Vibrational levels v = 0 to 3 of ¹¹⁵In₂

The ³Π state of ¹¹⁵In₂, not rotating and with electron spin ignored, is modelled in cm⁻¹ on the whole line by

H = −0.355 d²/dx² + V, V = 9730y² + 1100y⁴ − 500y⁵, y = 1 − e⁻ˣ < 1.

Here x = 1.1(r − 3.009) for a bond length r in Å, and the reduced mass 57.452 u gives the kinetic coefficient K = 0.355. V was fitted to CCSD(T)/def2-TZVPP energies from 2.82 to 3.49 Å (rms error 0.5 cm⁻¹ about its unrounded minimum) and made to keep a single well outside that range; the rounded numbers define H.

Enclose the eigenvalues E₀ < … < E₃. Could a single Morse curve have these 4 levels? All claims are about this model, not about experiment.

Bounds, including derived ones and any figure marked "at least", are rounded outwards (lower ones down, upper ones up). Unless stated otherwise, widths and differences come from the printed numbers.

A lower bound on E₃ from a trial function needs one on E₄ first. The Morse curve M = 9800y² − 2 lies under V, since V − M ≈ 2 − 70y² + 1100y⁴ − 500y⁵ is never negative for y ≤ 1 (Sturm's theorem). Its levels, 117.9661(v + ½) − 0.355(v + ½)² − 2, are lower bounds by the min–max principle: E₀ ≥ 56.8, E₁ ≥ 174.1, E₂ ≥ 290.6, E₃ ≥ 406.5 and E₄ ≥ 521.6.

As trial functions take φ_v = exp(−(165.455 − v)x − 165.96e⁻ˣ) L_v^(330.91 − 2v)(331.92e⁻ˣ), with L a Laguerre polynomial. They are the eigenfunctions of a Morse curve close to 9777.7(y − 3.01×10⁻⁵)², and their mean energies ε and variances σ² are rational. Kato's inequalities, ε − σ²/(β − ε) ≤ E_v ≤ ε + σ²/(ε − α) for E_(v−1) ≤ α < ε < β ≤ E_(v+1), pass each level's best bound so far to its neighbour. Going down, the first step is 407.789086 − 0.12979/(521.6 − 407.789086) for E₃. Going up from E₀ ≤ 58.71341, the first step is 175.666433 + 0.02517/116.953023 for E₁.

v | ε | σ² | lower | upper
0 | 58.713406 | 0.01700 | 58.71326 | 58.71341
1 | 175.666433 | 0.02517 | 175.66621 | 175.66665
2 | 292.025761 | 0.05449 | 292.02529 | 292.02623
3 | 407.789086 | 0.12979 | 407.78794 | 407.79021

Lehmann's method uses all functions at once: if (H − λ)(H − 521.6) is negative on a j-dimensional space, at least j levels lie between λ and 521.6, and as at most 4 lie below that, E_(4−j) > λ. Take exp(−(162.455 + k)x − 165.96e⁻ˣ) for k = 0, …, N − 1, which span φ₀ to φ₃ at N = 4. With Ritz values from above, the widths, in parts per million of the fundamental (117.0 cm⁻¹), are as follows. The first row is the table above, and the others are taken before rounding. Only the first row's time includes optimizing the exponents.

functions | E₀ | E₁ | E₂ | E₃ | time
one each | 1.3 | 3.8 | 8.0 | 19 | 400 ms
N = 4 | 0.045 | 0.33 | 1.5 | 8.9 | 6 ms
N = 8 | <0.001 | <0.001 | <0.001 | 0.042 | 10 ms
N = 12 | <0.001 | <0.001 | <0.001 | <0.001 | 10 ms

Combining the same 4 functions divides the width by 29 for E₀, and by 2.1 for E₃. To these digits no ε falls below its level, though only that of φ₀ is an upper bound in general. The best of these enclosures for ¹¹⁵In₂, rounded outwards, are:

v | E_v | E_v − 2E_(v−1) + E_(v−2)
0 | [58.71333, 58.71334] | –
1 | [175.66635, 175.66636] | –
2 | [292.02573, 292.02574] | [−0.59366, −0.59362]
3 | [407.78885, 407.78886] | [−0.59628, −0.59624]

A Morse spectrum has equal second differences, so these levels are not one. Extrapolating it from the lowest three gives 3E₂ − 3E₁ + E₀ for v = 3. That lies in [407.79144, 407.79151], and is too high by at least 0.0025 cm⁻¹.

Gaps and ratios use the printed bounds unless stated. Intermediate decimals and uncertified values are each rounded from full precision.